A Landau-level droplet of seven spin-polarized fermions at L = 44 with Gaussian repulsion: bounds from smaller clusters

Seven spin-polarized fermions in the plane are restricted to one Landau level, with orbitals of angular momentum 0, 1, 2, … and total angular momentum L = 44, which leaves 618 states. A pair of relative angular momentum m (odd) has the energy V_m = (3/4)^m, as for a Gaussian potential in the lowest level. Bound the least interaction energy E.

Bounds are rounded outwards (lower ones down, upper ones up), the certificate's constant down, and the first term of each S(x) up. Gaps come from the printed numbers.

The energy is Σ V_m n_m, where n_m ≥ 0 is the mean number of pairs with that m, so conditions on the n_m bound it from below. The m of the 21 pairs sum to 7/2 times the part of L that isn't in the centre of mass, so Σ m n_m ≤ 7·44/2 = 154, a mean m ≤ 22/3. The optimum, on the convex hull of V_m, is n₇ = 17.5 and n₉ = 3.5, with V₇ ≈ 0.1335 and V₉ ≈ 0.07508, so E ≥ 17.5·0.1335 + 3.5·0.07508 → 2.59.

The guiding-centre structure factor at wave number √x is a mean square. Averaged over directions, that says S(x) = 3.5 exp(x/2) + Σ n_m L_m(x) ≥ 0, with Laguerre's L_m. With the first term rounded up, that optimum has S(0.5) ≈ 4.5 + 17.5·(−0.518) + 3.5·(−0.453) ≈ −6.2. Imposing it at 19 points up to x = 5 gives 4.71, at n₃ ≈ 10.10, n₅ ≈ 0.210, n₁₁ ≈ 8.16 and n₁₃ ≈ 2.53 (rounded afterwards). The rounded certificate is V_m ≥ 0.5689 − 0.0365 m + 0.0862 L_m(0.4) + 0.277 L_m(0.5) for m = 1, 3, …, 43, so E ≥ 21·0.5689 − 0.0365·154 − 0.0862·4.28 − 0.277·4.5 ≥ 4.71.

Clusters give another bound. Let e_k(M) be the least energy of k particles with angular momentum M. Any k of the seven have the same energy per pair as the whole, and a mean internal M ≤ 44(k − 1)/6, so the lower convex hull of e_k over all M ≤ 44 bounds that energy. Only M near the mean are listed, but the hull also takes in the others, bounded by diagonalization or by the hull for k − 1.
k = 3, mean M ≤ 44/3: for M = 10 to 19, e₃ ≥ 0.9, 0.8222, 0.6023, 0.6023, 0.578, 0.4027, 0.4027, 0.4027, 0.2693, 0.2693. The hull rests on M = 12 and 15, so E ≥ (21/3)·[(1/9)·0.6023 + (8/9)·0.4027] ≥ 2.97.
k = 4, mean M ≤ 22: for M = 17 to 27, e₄ ≥ 1.6661, 1.4251, 1.4251, 1.3632, 1.2628, 1.0632, 1.0632, 1.028, 0.9738, 0.7973, 0.7973. The hull rests on M = 22, so E ≥ (21/6)·1.0632 ≥ 3.72.
k = 5, mean M ≤ 88/3: for M = 25 to 34, e₅ ≥ 2.5323, 2.5033, 2.4169, 2.3006, 2.2205, 2.0053, 2.0053, 1.9509, 1.8495, 1.7487. The hull rests on M = 25 and 30, so E ≥ (21/10)·[(2/15)·2.5323 + (13/15)·2.0053] ≥ 4.35.
k = 6, mean M ≤ 110/3: for M = 32 to 41, e₆ ≥ 4.083, 3.8578, 3.8452, 3.6269, 3.5418, 3.4418, 3.3858, 3.1844, 3.0831, 3.0395. The hull rests on M = 35 and 39, so E ≥ (21/15)·[(7/12)·3.6269 + (5/12)·3.1844] ≥ 4.81.

From above, the best single configuration, in the orbitals 3, 4, 5, 6, 7, 8, 11, has n₁, n₃, …, n₁₅ ≈ 4.13, 2.83, 2.56, 2.79, 2.93, 2.35, 1.70, 0.97 and, from all its unrounded n_m, E ≤ 5.65. Diagonalization gives 2.34, 4.54, 3.57, 2.71, 1.96, 1.60, 1.47, 1.30 and E ≤ 5.16.
bound | largest matrix | E ≥ | gap/5.16 | time
pairs | 1 | 2.59 | 50% | –
pairs and S(x) | 1 | 4.71 | 8.7% | 10 ms
k = 3 | 30 | 2.97 | 42% | 20 ms
k = 4 | 185 | 3.72 | 28% | 60 ms
k = 5 | 1014 | 4.35 | 16% | 1 s
k = 6 | 1057 | 4.81 | 6.8% | 0.9 s

For L = 41 to 46, the best of these methods, rerun at each L, put E in [5.21, 5.59], [5.07, 5.37], [4.94, 5.27], [4.81, 5.16], [4.69, 4.95], [4.56, 4.87].